The hyperfine ground state of a donor with 41 nuclei

A spin 1/2, S₁, has H = Σ A S₁·I (model values, MHz) with 1 × ⁷⁵As (I = 3/2, A = 24), 4 × ²⁹Si (I = 1/2, A = 20), 12 × ²⁹Si (I = 1/2, A = 15) and 24 × ²⁹Si (I = 1/2, A = 2). Bound the lowest energy E₀.

Bounds are rounded outwards (lower ones down, upper ones up), term by term in the sums for δ. Errors come from the printed bounds.

E₀ is at least the sum of the minima of H's parts, and for spins a ≤ b a dot product lies between −a(b+1) and ab. Nucleus by nucleus, E₀ ≥ −24×(1/2)×(3/2 + 1) − 4×20×(1/2)×(1/2 + 1) − 12×15×(1/2)×(1/2 + 1) − 24×2×(1/2)×(1/2 + 1) = −261.

Call the groups' total spins S₂ to S₅. A star of bonds has no sign problem, so by Perron–Frobenius the ground state has each at its largest size, K = 3/2 for S₂, 4×1/2 = 2 for S₃, 12×1/2 = 6 for S₄ and 24×1/2 = 12 for S₅. Lieb–Mattis gives its total spin, S = |3/2 + 2 + 6 + 12 − 1/2| = 21. The collinear state gives E₀ ≤ −(1/2)×(24×3/2 + 20×2 + 15×6 + 2×12) = −95, and group by group E₀ ≥ −24×(1/2)×(3/2 + 1) − 20×(1/2)×(2 + 1) − 15×(1/2)×(6 + 1) − 2×(1/2)×(12 + 1) = −125.5.

Slice the couplings into nested layers, each with one coupling to a sum of spins S(…):
  4 S₁·S₂ ≥ −4×(1/2)×(3/2 + 1) = −5
  5 S₁·S(2,3) ≥ −5×(1/2)×(7/2 + 1) = −11.25
  13 S₁·S(2,3,4) ≥ −13×(1/2)×(19/2 + 1) = −68.25
  2 S₁·S(2,3,4,5) ≥ −2×(1/2)×(43/2 + 1) = −22.5
So E₀ ≥ −107.

For spin 1/2 and A > 0 the ground state has every group up and the central spin down, mixed with single flip-flops. Its energy is −ΣAK/2 − δ, where the secular equation reads δ = Σ A²K/(2ΣAK + 2δ − A). Here 2ΣAK = 380 and A²K = 24²×3/2 = 864, 20²×2 = 800, 15²×6 = 1350, 2²×12 = 48. The right side falls with δ, so upper and lower bounds alternate, starting from half the largest A:
  δ ≤ 12 gives δ ≥ 864/380 + 800/384 + 1350/389 + 48/402 ≥ 2.273 + 2.083 + 3.47 + 0.119 = 7.945
  δ ≥ 7.945 gives δ ≤ 864/371.89 + 800/375.89 + 1350/380.89 + 48/393.89 ≤ 2.324 + 2.129 + 3.545 + 0.122 = 8.12
  δ ≤ 8.12 gives δ ≥ 864/372.24 + 800/376.24 + 1350/381.24 + 48/394.24 ≥ 2.321 + 2.1263 + 3.541 + 0.1217 = 8.11
  δ ≥ 8.11 gives δ ≤ 864/372.22 + 800/376.22 + 1350/381.22 + 48/394.22 ≤ 2.3213 + 2.1265 + 3.5413 + 0.1218 = 8.1109
So E₀ ≥ −(380/4 + 8.1109) = −103.1109, and E₀ ≤ −103.11.

From above, couple spins of sizes a and b to c (a ⊗ b → c), step by step. In a coupled state Sᵢ acts as gᵢS(X) (projection theorem), with g = 1 at first. Joining X to Y adds the energy G times the product S(X)·S(Y), where G = Σ A gᵢgⱼ over the bonds between them:
  Align S(2,3,4) to 19/2: g = 3/19 for spin 3/2, 4/19 for spin 2 and 12/19 for spin 6.
  S₁ with S(2,3,4), 1/2 ⊗ 19/2 → 9: product (90 − 0.75 − 99.75)/2 = −5.25, G = 24×(3/19) + 20×(4/19) + 15×(12/19) = 332/19, energy −1743/19; g scales by (0.75 − 5.25)/90 = −1/20 and 21/20.
  S(1,2,3,4) with S₅, 9 ⊗ 12 → 21: product (462 − 90 − 156)/2 = 108, G = 2×(−1/20) = −0.1, energy −10.8.
So E₀ ≤ −1743/19 − 10.8 = −9741/95, with S = 21.

Diagonalizing 5 states certifies −103.1107 ≤ E₀ ≤ −103.1106 MHz. Measured from the upper end, and relative to the 8.1106 that it gains below the collinear state, the errors are 1947% for nuclei, 276% for groups, 48% for layers, <0.01% for δ's lower bound on E₀ and 7.1% for the coupled state. At total Sᶻ = 21, ⟨Sᶻ⟩ ≈ −0.459 for S₁, 1.488 for S₂, 1.989 for S₃, 5.982 for S₄ and 11.999 for S₅, which add up to it apart from rounding.